Partition function of an Ising spin glass on a 2×2×3 cubic block

Spins σ = ±1 on sites a to l have H = −ΣJσσ′ over 20 bonds.
J = 1: ac, ae, bf, eg
J = −1: hl, ij, kl
J = 2: bd, cg, ef, ei, fh, ik
J = −2: ab, cd, dh, fj, gh, gk, jl
Bound ln Z at kT = 4.

Bounds are rounded outwards (lower ones down, upper ones up), and the gaps between them come from the printed numbers.

As a trial state, keep only the tree ab, bd, cd, cg, ef, ei, fh, fj, gk, ik, jl. Correlations multiply along it, with t₁ = tanh(1/4) = 0.2449 and t₂ = tanh(1/2) = 0.4621, so the other bonds' J⟨σσ⟩ are: ac via bd, t₂³; ae via bdcgki, −t₂⁷; bf via dcgkie, t₂⁷; dh via cgkief, −2t₂⁷; eg via ik, −t₂³; gh via kief, 2t₂⁵; hl via fj, −t₂³; ij via ef, t₂³; kl via iefj, −t₂⁵. Gibbs–Bogoliubov adds (t₂⁵ − 2t₂⁷)/T to 12 ln 2 + 11 ln cosh(1/2), so ln Z ≥ 9.642. Retuning the tree's correlations gives 9.650, with jl moving most, to −0.41.

If a random tree contains each bond with probability ρ, then H is the mean of tree models with couplings J/ρ, and convexity bounds ln Z from above. With the two trees
ab, bf, cd, cg, ei, fh, fj, gk, hl, ij, kl
ac, ae, bd, dh, ef, eg, ei, fj, gh, ik, jl
equally likely, ln Z ≤ 12 ln 2 + (11/2) ln cosh(1) + (11/2) ln cosh(1/2) ≤ 11.365. Weighting all spanning trees by Π|J| makes ρ = |J| times the effective resistance: it runs from about 0.34 on eg to about 0.67 on jl. The unrounded values give 11.205.

Any n sites can hold Σρ ≤ n − 1, and within that limit the best ρ evens out |J|/ρ. The densest part is the whole graph, with Σ|J| = 33 for eleven tree bonds. So ln Z ≤ 12 ln 2 + 11 ln cosh(3/4) ≤ 11.159, whatever the signs.

Splitting Z by the relative signs of some spins merges them into one, which feels the sum of their fields. Each line bounds one branch's ln Z with its own best ρ, after any constant ΣJσσ′/T among the merged spins.
c = h: field a − 4d + 2f − l; 11 ln 2 + ln cosh(1) + 9 ln cosh(25/36) ≤ 10.0738
c = −h: field a − 2f + 4g + l; 11 ln 2 + ln cosh(1) + 6 ln cosh(3/4) + 2 ln cosh(5/8) + ln cosh(1/2) ≤ 10.0957
c = h = e: field 2a − 4d + 4f + g + 2i − l; 10 ln 2 + 2 ln cosh(1) + 2 ln cosh(7/8) + 5 ln cosh(7/10) ≤ 9.6196
c = h = −e: field −4d − g − 2i − l; 10 ln 2 + ln cosh(1) + 7 ln cosh(17/28) + ln cosh(1/2) ≤ 8.7033
c = −h = e: field 2a + 5g + 2i + l; 10 ln 2 + ln cosh(5/4) + 2 ln cosh(3/4) + 2 ln cosh(5/8) + 3 ln cosh(7/12) + ln cosh(1/2) ≤ 9.0553
c = −h = −e: field −4f + 3g − 2i + l; 10 ln 2 + ln cosh(1) + 5 ln cosh(4/5) + 2 ln cosh(1/2) + ln cosh(1/4) ≤ 9.0902
The table sums Z over these branches and those of further splits, giving each its own retuned tree for the lower bound. The spins are picked greedily for the upper bound, in an untimed search. Gaps are relative to ln Z − 12 ln 2, which by enumeration is 1.680.
spins merged | ln Z ≥ | ln Z ≤ | gap | time
ch | 9.791 | 10.778 | 59% | 0.1 s
che | 9.842 | 10.559 | 43% | 0.2 s
chek | 9.928 | 10.286 | 21% | 0.3 s
chekj | 9.966 | 10.145 | 11% | 0.4 s
chekjb | 9.998 | 9.999 | 0.060% | 0.1 s

Of eleven rings of 4 bonds, abfe, bdhf, cdhg, efhg, egki, fhlj and ijlk are frustrated. Enumeration gives the levels −21 (×10), −19 (×20), −17 (×38), −15 (×64), … and ln Z = 9.998. Bethe's choice ρ = 1 gives 10.096, which the bounds already show to be too high. At other temperatures, without branching, ln Z is bounded as follows.
T | tree ≥ | exact | reweighted ≤
16 | 8.40 | 8.43 | 8.52
8 | 8.65 | 8.77 | 9.08
2 | 13.21 | 13.89 | 17.73
1 | 23.09 | 23.61 | 33.73